Lower bounds from smaller clusters, for charges (−1, −1, −1, +3, −1) of masses (3, 3, 3, 2, 1) in a plane

Five point charges move in a continuous plane, with H = Σ pᵢ²/2mᵢ + Σᵢ<ⱼ qᵢqⱼ/rᵢⱼ and ħ = 1. Particles 1 to 5 have charges −1, −1, −1, +3, −1 and masses 3, 3, 3, 2, 1. E is the bottom of the spectrum, at zero total momentum. No exclusion principle is imposed, as if identical particles were bosons or all had different internal states. Labels such as 14 name groups of particles. Bound E by splitting H.

Bounds are rounded outwards (lower ones down, upper ones up). Gaps, and percentages of them, come from the printed numbers.

If H is split into pieces, E is at least the sum of their ground energies. An attraction −g/r with kinetic energy νk²/2, where the momentum k is conjugate to the separation, has the ground energy −2g²/ν. An isolated pair has ν = 1/mᵢ + 1/mⱼ:
attracting pairs | g | ν | energy alone
14, 24, 34 | 3 | 5/6 | −21.6
45 | 3 | 1.5 | −12

Drop the repulsions (12, 13, 15, 23, 25, 35) and divide each particle's kinetic energy equally among its attractions. Rounded down, the pairs get ν₁₄ = ν₂₄ = ν₃₄ = 11/24; ν₄₅ = 1.125, so E ≥ −2[3 × 9/(11/24) + 9/1.125] ≥ −133.82. Better, particle 4 gives 0.34 to 14, 0.33 to 24 and 0.33 to 34. Then ν₁₄ = 0.5033; ν₂₄ = ν₃₄ = 0.4983; ν₄₅ = 1, and E ≥ −2[9/0.5033 + 2 × 9/0.4983 + 9/1] ≥ −126.01.

At zero total momentum p₁ can be eliminated, and any combination Σcₙpₙ with cⱼ − cᵢ = 1 (and c₁ = 0) is conjugate to the separation of i and j. A semidefinite program picks
k₁₄ = 0.694p₂ + 0.694p₃ + p₄ + 0.665p₅, ν₁₄ = 0.69
k₂₄ = −0.694p₂ + 0.306p₄ − 0.03p₅, ν₂₄ = 0.69
k₃₄ = −0.694p₃ + 0.306p₄ − 0.03p₅, ν₃₄ = 0.69
k₄₅ = −0.1p₄ + 0.9p₅, ν₄₅ = 1.265
To three decimals, Σνk² is 0.665p₂² + 0.665p₃² + 0.832p₄² + 1.331p₅² + 0.665p₂·p₃ + 0.665p₂·p₄ + 0.666p₂·p₅ + 0.665p₃·p₄ + 0.666p₃·p₅ + 0.665p₄·p₅, and twice the kinetic energy is 0.667p₂² + 0.667p₃² + 0.833p₄² + 1.333p₅² + 0.667p₂·p₃ + 0.667p₂·p₄ + 0.667p₂·p₅ + 0.667p₃·p₄ + 0.667p₃·p₅ + 0.667p₄·p₅. Unrounded, the latter minus the former is positive semidefinite. So E ≥ −2[3 × 9/0.69 + 9/1.265] ≥ −92.50.

A triple can also keep part of a repulsion. Each takes a positive part of the kinetic form, which fixes its three ν (rounded here, with their shares of the isolated values; the rest of each is spent in triples that lack that pair). Its energy is at least inf (hφ)/φ for its Hamiltonian h and any φ > 0 (Barta). Here log φ is a polynomial of 255 terms in compactified distances, and Bernstein expansions verify the infimum. With optimized shares:
124 (and likewise 134, 234): potential −1.215/r₁₄ − 1.215/r₂₄ + 1/r₁₂, with ν₁₄ = 0.3168 (38%), ν₂₄ = 0.3168 (38%), ν₁₂ = 0.1495 (22%). Its pair 14 alone would have −9.320, and the triple is above −12.027.
145 (and likewise 245, 345): potential −0.57/r₁₄ − 1/r₄₅ + 1/r₁₅, with ν₁₄ = 0.1550 (19%), ν₄₅ = 0.4661 (31%), ν₁₅ = 0.2528 (19%). Its pair 45 alone would have −4.291, and the triple is above −4.365.
So E ≥ −3 × 12.027 − 3 × 4.365 ≥ −49.18.

From above, 300 correlated Gaussians give E ≤ −45.56, in ball arithmetic. Relative to that energy:
pieces | E ≥ | gap | seconds
pairs, equal shares | −133.82 | 194% | –
pairs, tuned shares | −126.01 | 177% | –
pairs, mixed momenta | −92.50 | 103% | 0.03
triples | −49.18 | 7.9% | 120
Thus −49.18 ≤ E ≤ −45.56, from the row for triples. Triples close 92% of the gap that pairs leave.

The rest is uncertified. The triples' own trial energies add up to −48.64, so up to about 15% of their gap comes from bounding them, and the rest from the splitting. With the repulsions dropped, the best triples would give about −90.5. In the Gaussian state the repulsion is 22.1 (12, 13, 23) and 2.21 (15, 25, 35), or 52% of the pairs' gap of 46.94. Each triple's mean in that state exceeds its bound. The last column is the loss, relative to |E|, of the best splitting without that triple and its copies.
triple | mean | excess, over all copies | loss without it
124 (×3) | −11.232 | 2.385 | 63%
145 (×3) | −3.955 | 1.230 | 29%

The relaxations' optimal ⟨1/r⟩, beside the Gaussian state's:
pairs | coupling | pairs' optimum | triples' optimum | Gaussians
12, 13, 23 | +1 | dropped | 6.0 | 7.38
14, 24, 34 | −3 | 17.4 | 12 | 12.6
15, 25, 35 | +1 | dropped | 1.9 | 0.737
45 | −3 | 9.49 | 3.4 | 0.818